Handy–Bessis bounds for the well 2 exp(3x) − 4 exp(2x) − 5 exp(−x) + 0.1 exp(−2x)

A particle on the whole line has H = ½p² + V, with V = 2 exp(3x) − 4 exp(2x) − 5 exp(−x) + 0.1 exp(−2x) and ħ = m = 1. Bound the lowest level, E₀.

Bounds, including derived ones, are rounded outwards (lower ones down, upper ones up). Widths and widening factors come from the printed numbers.

In z = eˣ the potential is 2z³ − 4z² − 5z⁻¹ + 0.1z⁻², and a prime is d/dx = z d/dz. The lowest state has no node, so μₜ = ∫zᵗψ dx are the moments of a positive measure. For a test function h, (H − E)h = R with
  R = −0.5h″ + (2z³ − 4z² − 5z⁻¹ + 0.1z⁻² − E)h.
At E = E₀, ∫Rψ dx = 0. Taking h = zᵗ for any integer t gives
  2μₜ₊₃ − 4μₜ₊₂ − [0.5t² + E]μₜ − 5μₜ₋₁ + 0.1μₜ₋₂ = 0
With μ₀ = 1, in terms of E, μ₁, μ₋₁, μ₂ and μ₋₂,
  μ₃ = 0.5E + 2.5μ₋₁ + 2μ₂ − 0.05μ₋₂
  μ₋₃ = 40μ₁ + 5μ₋₁ + 10Eμ₋₁ − 20μ₂ + 50μ₋₂
  μ₄ = 2.5 + E + 0.25μ₁ + 0.5Eμ₁ + 4.95μ₋₁ + 4μ₂ − 0.1μ₋₂
  μ₋₄ = 40 + 1980μ₁ + 250μ₋₁ + 500Eμ₋₁ − 1000μ₂ + 2520μ₋₂ + 10Eμ₋₂

Their Hankel matrix must be positive, also when weighted by z. Where that fails, some h has R > 0, which the integral above forbids at E₀. At E = −60,
  h = 2000000z² − 200000z − 18000 + 3000z⁻¹ − 100z⁻² + z⁻³
  h″ = 8000000z² − 200000z + 3000z⁻¹ − 400z⁻² + 9z⁻³
  R = 4000000z⁵ − 8400000z⁴ + 764000z³ + 116078000z² − 21912200z + 120402 + 248496z⁻¹ − 22600z⁻² + 855.5z⁻³ − 15z⁻⁴ + 0.1z⁻⁵
R is positive for z > 0, with minimum 1300 at z ≈ 0.0411. As h > 0 too, the local energy E + R/h exceeds E, and E₀ > −60 (Barta).
The table has the best bounds found as more moments are used, each with an exactly checked h. Diagonalization guides the search for E. The interval's width is relative to the first excitation energy, E₁ − E₀ ≈ 10.2.

moments | matrix size | E₀ | width | seconds
z⁻³ to z³ | 4 | ≥ −62.6 | — | 0.02
z⁻⁴ to z⁴ | 5 | ≥ −62.3 | — | 0.02
z⁻⁵ to z⁵ | 6 | ≥ −59.3 | — | 0.03
z⁻⁶ to z⁶ | 7 | [−59.3, −54.8] | 0.44 | 0.04
z⁻⁷ to z⁷ | 8 | [−57.7, −54.8] | 0.28 | 0.04
z⁻⁸ to z⁸ | 9 | [−57.52, −56.5] | 0.10 | 0.05
z⁻¹⁰ to z¹⁰ | 11 | [−57.18, −56.787] | 0.039 | 0.08
z⁻¹² to z¹² | 13 | [−57.076, −56.99] | 0.0084 | 0.1
z⁻¹⁴ to z¹⁴ | 15 | [−57.069, −57.028] | 0.0040 | 0.2
z⁻¹⁶ to z¹⁶ | 17 | [−57.048, −57.0396] | 8.2×10⁻⁴ | 0.2

With moments from z⁻¹⁰ to z¹⁰: leaving out the matrix weighted by z widens the interval to [−57.18, −56.77], by a factor of 1.04.

Let E* be the lowest level for V = 2 exp(3x) − 4 exp(2x) − 2.5 exp(−x) + 0.1 exp(−2x). With test functions h,
  R = −0.5h″ + (2z³ − 4z² − 2.5z⁻¹ + 0.1z⁻² − E)h
  2μₜ₊₃ − 4μₜ₊₂ − [0.5t² + E]μₜ − 2.5μₜ₋₁ + 0.1μₜ₋₂ = 0
  μ₃ = 0.5E + 1.25μ₋₁ + 2μ₂ − 0.05μ₋₂
  μ₋₃ = 40μ₁ + 5μ₋₁ + 10Eμ₋₁ − 20μ₂ + 25μ₋₂
  μ₄ = 1.25 + E + 0.25μ₁ + 0.5Eμ₁ + 2.45μ₋₁ + 4μ₂ − 0.1μ₋₂
At E = −14.7,
  h = 10000z² − 1800 + 1000z⁻¹ − 60z⁻² + z⁻³
  h″ = 40000z² + 1000z⁻¹ − 240z⁻² + 9z⁻³
  R = 20000z⁵ − 40000z⁴ − 3600z³ + 136200z² − 29120z − 25218 + 18696z⁻¹ − 3442z⁻² + 260.2z⁻³ − 8.5z⁻⁴ + 0.1z⁻⁵
R is positive for z > 0, with minimum 230 at z ≈ 0.0851. Also h > 0, so E* > −14.7.
At E = −11,
  h = 500000z³ − 280000z + 182000 − 39000z⁻¹ + 2920z⁻² − 90z⁻³ + z⁻⁴
  h″ = 4500000z³ − 280000z − 39000z⁻¹ + 11680z⁻² − 810z⁻³ + 16z⁻⁴
  R = 1000000z⁶ − 2000000z⁵ − 560000z⁴ + 4734000z³ − 2056000z² − 2728160z + 2690140 − 892138z⁻¹ + 141976z⁻² − 11785z⁻³ + 520z⁻⁴ − 11.5z⁻⁵ + 0.1z⁻⁶
R is positive for z > 0, with minimum 1200 at z ≈ 0.173. Here h changes sign at z ≈ 0.0460 and 0.215. Kept only where h < 0, so that hR < 0, the test function is a trial state of energy below E, so E* < −11.
Moments from z⁻¹⁶ to z¹⁶ put E* in [−13.003, −12.9916], and E* − E₀ in [44.0366, 44.0564].